Lowest level of a quantum-well structure with 250 meV barriers

In this cross-section the outer rectangles reach to infinity. The inner columns are 8 and 6 nm wide, and the inner row is 3 nm high.

  1    2   [3]   4
  5   [6]  [7]  [8]
  9   10  [11]  12

Brackets mark the well material, with V = 0 and effective mass m = 0.045. Elsewhere V = 250 meV and m = 0.08. Bound the lowest level E of −∇·c∇ + V in the plane, where c = (38.1/m) meV·nm², and its binding energy below the continuum of the quantum wells. Then bound the probabilities of some well-occupied rectangles.

Bounds, including those on the binding energy and probabilities, are rounded outwards (lower ones down, upper ones up). Gaps, binding energies and the probabilities' ranges come from the printed bounds.

In meV and nm, c = 846.7 in the well and 476.3 outside. Motion along any one column or row costs at least that line's one-dimensional lowest level ε.

line | well widths | ε ≥
column 1, 5, 9 | no well | 250
column 2, 6, 10 | 3 nm | 136
column 3, 7, 11 | unbounded | 0
column 4, 8, 12 | 3 nm | 136
row 1, 2, 3, 4 | 6 nm | 71.3
row 5, 6, 7, 8 | unbounded | 0
row 9, 10, 11, 12 | 6 nm | 71.3

The outermost lines put the continuum's edge between 71.323 and 71.324. With ε as the potential along the other axis, and the smaller c throughout, the adiabatic bound is E ≥ 47.0 by columns and 54.4 by rows. Hard walls around a 6 nm strip give E ≤ 846.7×π²/36 ≤ 232.2, too high to show binding.

Hersch's method gives each shared border its own number p, and adds p∫ψ² over that border to the energy on one side and −p∫ψ² on the other, which changes nothing in total. Each rectangle then separates into intervals with these Robin coefficients at their ends (c∂ψ/∂n + pψ = 0), and E is at least the lowest rectangle's level. The table gives each interval's two coefficients and its ground state, with rounded constants and coordinates measured within the rectangle, and adds up the exact levels, each rounded down.

rectangle | x ends: ground state | y ends: ground state | level ≥
1 | (open, −50): exp(0.105x) | (−290, open): exp(−0.609y) | 250 − 5.3 − 176.6 = 68.1
2 | (50, −270): cosh(0.567x + 0.19) | (−120, open): exp(−0.252y) | 250 − 153.2 − 30.3 = 66.5
3 | (270, 260): cos(0.280x − 0.85) | (−50, open): exp(−0.0591y) | 66.4 − 3.0 = 63.4
4 | (−260, open): exp(−0.546x) | (−130, open): exp(−0.273y) | 250 − 142.0 − 35.5 = 72.5
5 | (open, −390): exp(0.819x) | (290, 290): cos(0.555y − 0.83) | 250 − 319.4 + 146.5 = 77.1
6 | (390, −110): sinh(0.100x + 0.22) | (120, 120): cos(0.297y − 0.45) | −8.5 + 74.6 = 66.1
7 | (110, 110): cos(0.196x − 0.59) | (50, 50): cos(0.196y − 0.29) | 32.3 + 32.3 = 64.6
8 | (−110, open): exp(−0.130x) | (130, 130): cos(0.308y − 0.46) | −14.3 + 80.4 = 66.1
9 | (open, −50): exp(0.105x) | (open, −290): exp(0.609y) | 250 − 5.3 − 176.6 = 68.1
10 | (50, −270): cosh(0.567x + 0.19) | (open, −120): exp(0.252y) | 250 − 153.2 − 30.3 = 66.5
11 | (270, 260): cos(0.280x − 0.85) | (open, −50): exp(0.0591y) | 66.4 − 3.0 = 63.4
12 | (−260, open): exp(−0.546x) | (open, −130): exp(0.273y) | 250 − 142.0 − 35.5 = 72.5

Hence E ≥ 63.4, set by rectangles 3 and 11. Subdividing tightens this. Each row below uses the optimal p on its grid for the lower bound, and Rayleigh–Ritz with piecewise biquadratic functions for the upper one. Those end in exponential tails.

parts per inner side | per open side | numbers p | lower | upper | gap/binding | time
1 | 1 | 17 | 64.62 | 74.81 | 307% | 8 ms
2 | 2 | 82 | 67.56 | 68.77 | 36% | 20 ms
4 | 4 | 356 | 67.85 | 68.05 | 6.0% | 40 ms
8 | 8 | 1480 | 67.958 | 68.004 | 1.4% | 0.1 s
16 | 17 | 6484 | 67.988 | 68.000 | 0.36% | 1.0 s

It binds by 3.323 to 3.336 meV (the table divides by the first), where the adiabatic bound allows 17.0 and the certificate 8.0.

Add a potential ±v where the ground state has probability P. As a trial state it gives E(±v) ≤ E ± vP, so with E ≤ 68.000, Hersch's lower bounds on E(+v) and E(−v) confine P.

place | v | E(+v) ≥ | E(−v) ≥ | proved range of P | best trial state
3 | 2 | 68.599 | 67.205 | 29.9% to 39.8% | 34.7%
7 | 5 | 68.588 | 67.272 | 11.7% to 14.6% | 13.1%
the barrier | 5 | 68.546 | 67.360 | 10.9% to 12.8% | 11.9%